Closed-form bounds for a C₂₂H₁₆ hydrocarbon with four hexagons in the Hubbard model

The molecule is C₂₂H₁₆, with the SMILES C=Cc1ccc2cc3cc4ccc(C=C)cc4cc3cc2c1. Its 22 carbons, numbered in that order, have one π orbital each, and the 25 bonds are 1–2–…–15, 16–17–…–22, 3–22, 6–21, 8–19, 10–17 and 13–16. The Hamiltonian is H = −t Σ hᵢⱼ + U Σ nᵢ↑nᵢ↓, where hᵢⱼ = Σσ (c†ᵢσ cⱼσ + h.c.) hops along a bond. Here t = 1 and U = 3, so energies are in units of t.

We bracket E₀, the lowest energy of this finite lattice model with 22 π electrons, from the bond graph and its spectrum. Working figures are rounded, while bounds come from interval arithmetic.

Bounds are rounded outwards (lower ones down, upper ones up), and working figures to the nearest. Gaps and percentages come from the printed bounds.

The graph is bipartite, with the 11 atoms 1, 3, 5, 7, 9, 11, 13, 15, 17, 19 and 21 on one sublattice and 11 on the other, so by Lieb's theorem the ground state has spin 0. Its adjacency matrix A has no zero eigenvalues, and the eigenvalues are ±x, where y = x² solves y¹¹ − 25y¹⁰ + 264y⁹ − … − 25 = 0. So x = 2.483, 2.263, 1.955, 1.639, 1.486, 1.299, 1.207, 0.854, 0.812, 0.625 and 0.275. Dropping the repulsion gives E₀ ≥ −2Σx ≥ −29.796.

At half filling the repulsion equals 1.5Σ(nᵢ − 1)². Give each atom all of its repulsion and half of each hop. Its d neighbours act as one orbital with hopping √d/2, so that star's lowest energy is 0.75 − √(0.5625 + d). With two of degree 1, 12 of degree 2 and eight of degree 3, E₀ ≥ −2×0.5000 − 12×0.8508 − 8×1.1375 = −20.3096.

Langer and Mattis's bound splits H − 16.5 by spin, into two copies of Tσ + 0.75Σsᵢ(nᵢσ − ½), where Tσ is one spin's hopping and sᵢ = 2nᵢ,−σ − 1 = ±1 is conserved. With s the diagonal matrix of those signs, each is at least −½tr√(A² + 0.5625 − 0.75(As + sA)). Changing sign on one sublattice reverses only the last term, so by concavity it can be dropped:
E₀ ≥ 16.5 − tr√(A² + 0.5625) ≈ 16.5 − 2(2.594 + 2.384 + 2.094 + 1.802 + 1.665 + 1.500 + 1.421 + 1.137 + 1.105 + 0.976 + 0.799) = −18.454, and the certified bound is E₀ ≥ −18.454.

For upper bounds, let the two spins fill the negative levels of −A with opposite staggered potentials ±Δ. At Δ = 0.9, with ω = √(x² + Δ²), each eigenvalue ±x contributes −x²/ω to the hopping energy and Δ/ω to the total staggered moment.

x | eigenvalues | ω | x²/ω | Δ/ω
2.483 | 2 | 2.641 | 2.334 | 0.341
2.263 | 2 | 2.435 | 2.103 | 0.370
1.955 | 2 | 2.152 | 1.776 | 0.418
1.639 | 2 | 1.870 | 1.437 | 0.481
1.486 | 2 | 1.737 | 1.271 | 0.518
1.299 | 2 | 1.580 | 1.068 | 0.570
1.207 | 2 | 1.506 | 0.967 | 0.598
0.854 | 2 | 1.241 | 0.588 | 0.725
0.812 | 2 | 1.212 | 0.544 | 0.743
0.625 | 2 | 1.096 | 0.356 | 0.821
0.275 | 2 | 0.941 | 0.080 | 0.956

The hopping energy is −25.048, and the moment per atom is m = 0.5946. Each atom's double occupancy is (1 − mᵢ²)/4, and uneven moments only lower the total, so this spin-density wave's repulsion is at most 16.5(1 − m²) ≈ 10.666, and E₀ ≤ −14.382. A self-consistent unrestricted determinant reaches −14.480, with |n↑ − n↓| = 0.77 (1, 15), 0.63 (7, 9, 16, 18, 20, 22), 0.62 (2, 14), 0.60 (4, 5, 11, 12), 0.49 (3, 13) and 0.47 (6, 8, 10, 17, 19, 21) on the atoms in brackets.

The free determinant Φ can also be mixed with Σ(nᵢ↑ − ½)(nᵢ↓ − ½)Φ. Φ's bond orders pᵢⱼ = (sign A)ᵢⱼ are 0.906 (1–2), 0.413 (2–3), 0.528 (3–4), 0.676 (3–22), 0.756 (4–5), 0.522 (5–6), 0.624 (6–7), 0.470 (6–21), 0.583 (7–8), 0.458 (8–19), 0.544 (16–17), 0.613 (17–18) and 0.584 (18–19) up to symmetry. Before rounding, they have Σp⁴ = 4.273 over all pairs and Σp³ = 6.057 over bonds. By Wick's theorem the new state has norm² v = (22 + 2×4.273)/16 = 1.909, and lies (29.796 + 2×6.057)/(4v) = 5.488 above Φ. This two-state mixture has about −13.296 + 2.744 − √(2.744² + 9v), and gives E₀ ≤ −15.522.

A product of singlets puts the six-electron ground state on the hexagons {3, 4, 5, 6, 21, 22} and {8, 9, 10, 17, 18, 19} (at most −4.4333 each) and the two-electron one on 1–2, 11–12, 13–16 and 14–15 (1.5 − √6.25 = −1.0000 each), and leaves one electron on each of atoms 7 and 20. The other nine bonds average to zero, so E₀ ≤ −12.866.

With the two-state mixture, −18.454 ≤ E₀ ≤ −15.522, a gap of 19% of that state's binding energy from separate atoms. Redoing the closed-form constructions at other U, with Δ retuned (to 0, the free determinant, for U ≤ 1), gives:

U | E₀ ≥ | ≤ spin-density wave | ≤ two-state mixture | ≤ product of singlets | gap to the best of these
0.5 | −27.228 | −27.045 | −27.131 | −21.612 | 0.36%
1 | −24.996 | −24.295 | −24.623 | −19.448 | 1.5%
2 | −21.325 | −18.811 | −19.945 | −15.763 | 6.9%
4 | −16.168 | −11.433 | −11.222 | −10.651 | 41%
8 | −10.502 | −6.099 | 5.560 | −5.984 | 72%
16 | −5.919 | −3.105 | 38.672 | −3.105 | 91%